The ground-state spin of Fe₈Cr₂ as a trivalent cage of 2 triangles, 3 quadrilaterals and 2 hexagons

Sites 1, 4…10 are Fe³⁺ (s = 5/2); sites 2, 3 are Cr³⁺ (s = 3/2). H = Σ J Sᵢ·Sⱼ over 15 bonds (model values, cm⁻¹):
J = 30 on 1–6, 1–7, 4–5, 4–10, 5–6, 5–10, 6–7, 7–8, 8–9, 9–10
J = 20 on 2–3
J = 12 on 1–2, 2–8, 3–4, 3–9
Without diagonalizing, which total spin from 0 to 23 has the least energy E(S)? M is the total Sᶻ.

Bounds are rounded outwards (lower ones down, upper ones up). Differences and the percentage come from the printed bounds.

Lieb–Mattis fails on the loop 1–6–7–1, with its 3 antiferromagnetic bonds. A best collinear state turns 2, 4, 5, 7, 9 down and frustrates 1–6, 4–5, for an energy −2100 + 2×375 = −1350 and |M| = 0. A matrix-product state certifies E(0) ≤ −1778.2. Any sector with a lower bound above that is out.

Split H − 102M into solvable pieces, whose minima add up to a lower bound. S(A) sums the spins on the sites A, and a ⊗ b → c gives the sizes of two spins and of their sum. M′ is a piece's own M:
  12 S₁·S₂ − 30M′ is least at 5/2 ⊗ 3/2 → 2: 12×(−3.25) − 30×2 = −99; likewise S₃·S₄
  8 S₂·S₃ − 24M′ is least at 3/2 ⊗ 3/2 → 2: 8×(−0.75) − 24×2 = −54
  30 S₅·S₆ − 30M′ is least at 5/2 ⊗ 5/2 → 0: 30×(−8.75) − 30×0 = −262.5
  27 S₇·S₈ − 30M′ is least at 5/2 ⊗ 5/2 → 1: 27×(−7.75) − 30×1 = −239.25; likewise S₉·S₁₀
  12 S₈·S₉ − 24M′ is least at 5/2 ⊗ 5/2 → 1: 12×(−7.75) − 24×1 = −117
  3 S₈·S(7,9) is least at 5/2 ⊗ 5 → 5/2: 3×(−15) = −45; likewise S₉·S(8,10)
  15 S(1,6,7)² − 72M′ is least at spin 3/2: 15×3.75 − 72×(3/2) = −51.75; likewise S(4,5,10)²
  12 S(2,9)·S(3,8) − 48M′ is least at 4 ⊗ 4 → 3: 12×(−14) − 48×3 = −312
Bonds in several pieces get their full J: 12 + 8 = 20 on 2–3; 27 + 3 = 30 on 7–8; 2×12 + 2×3 = 30 on 8–9 (and bonds equivalent by symmetry). The pieces' fields total 72 + 30 = 102 on 1, 4, 5, 6, 7, 10; 48 + 30 + 24 = 102 on 2, 3, 8, 9. Subtract the squares' s(s+1) terms, 787.5. The sum is −2×99 − 54 − 262.5 − 2×239.25 − 117 − 2×45 − 2×51.75 − 312 − 787.5 = −2403, so at M = S, E(S) ≥ −2403 + 102S. That reaches −1778.2 at S ≈ 6.13, and excludes S ≥ 7.

A moment bound minimizes ⟨H⟩ requiring only ⟨O†O⟩ ≥ 0 for spin polynomials O of a given degree (at degree 3, scalars and vectors on connected sites), and that S² acts as S(S+1) in the moments used. Optimality adds two facts about a sector's lowest state: ⟨[H, Sᵢ·Sⱼ×Sₖ]⟩ = 0, and ⟨[O, [H, O]]⟩ ≥ 0 for O = Σ c Sᵢ·Sⱼ. Certified bounds on E(S) (costs are for S = 0), with a dash where one wasn't run:
S | multiplets | degree 1 (25 moments, <0.1 s) ≥ | degree 2 (560, 0.5 s) ≥ | + optimality (560, 0.8 s) ≥ | + degree 3 (2784, 10 s) ≥ | trial ≤
0 | 37,141 | −2158.8 | −1803.7 | −1797.8 | −1781.9 | −1778.2
1 | 107,645 | −2147.0 | −1792.1 | −1786.3 | −1770.9 | −1765.4
2 | 167,425 | −2123.3 | −1768.2 | – | – | –
3 | 211,225 | −2087.8 | −1732.0 | – | – | –
4 | 236,209 | −2040.5 | −1683.6 | – | – | –
5 | 242,201 | −1981.3 | −1622.9 | – | – | –
6 | 231,421 | −1910.3 | −1550.0 | – | – | –
The spins not listed are already excluded.

Degree 1 removes none; degree 2 removes S = 2 to 6; optimality removes none; degree 3 removes S = 1. E(0) is enclosed to 3.7 cm⁻¹ (0.21% of 1778.2). So the ground state has S = 0, as the collinear state suggests. The lowest level of another spin lies between −1770.9 + 1778.2 = 7.3 and −1765.4 + 1781.9 = 16.5 cm⁻¹ higher.

Uncertified, symmetrized ⟨Sᵢ·Sⱼ⟩ at S = 0 in the last relaxation (trial state in brackets), for one bond of each symmetry class: −3.93 (−3.92) on 1–2, −3.79 (−3.76) on 1–6, −4.77 (−4.76) on 1–7, −2.79 (−2.78) on 2–3, −3.59 (−3.60) on 2–8, −7.35 (−7.36) on 5–6, −2.81 (−2.78) on 5–10, −7.16 (−7.16) on 7–8, −7.11 (−7.11) on 8–9.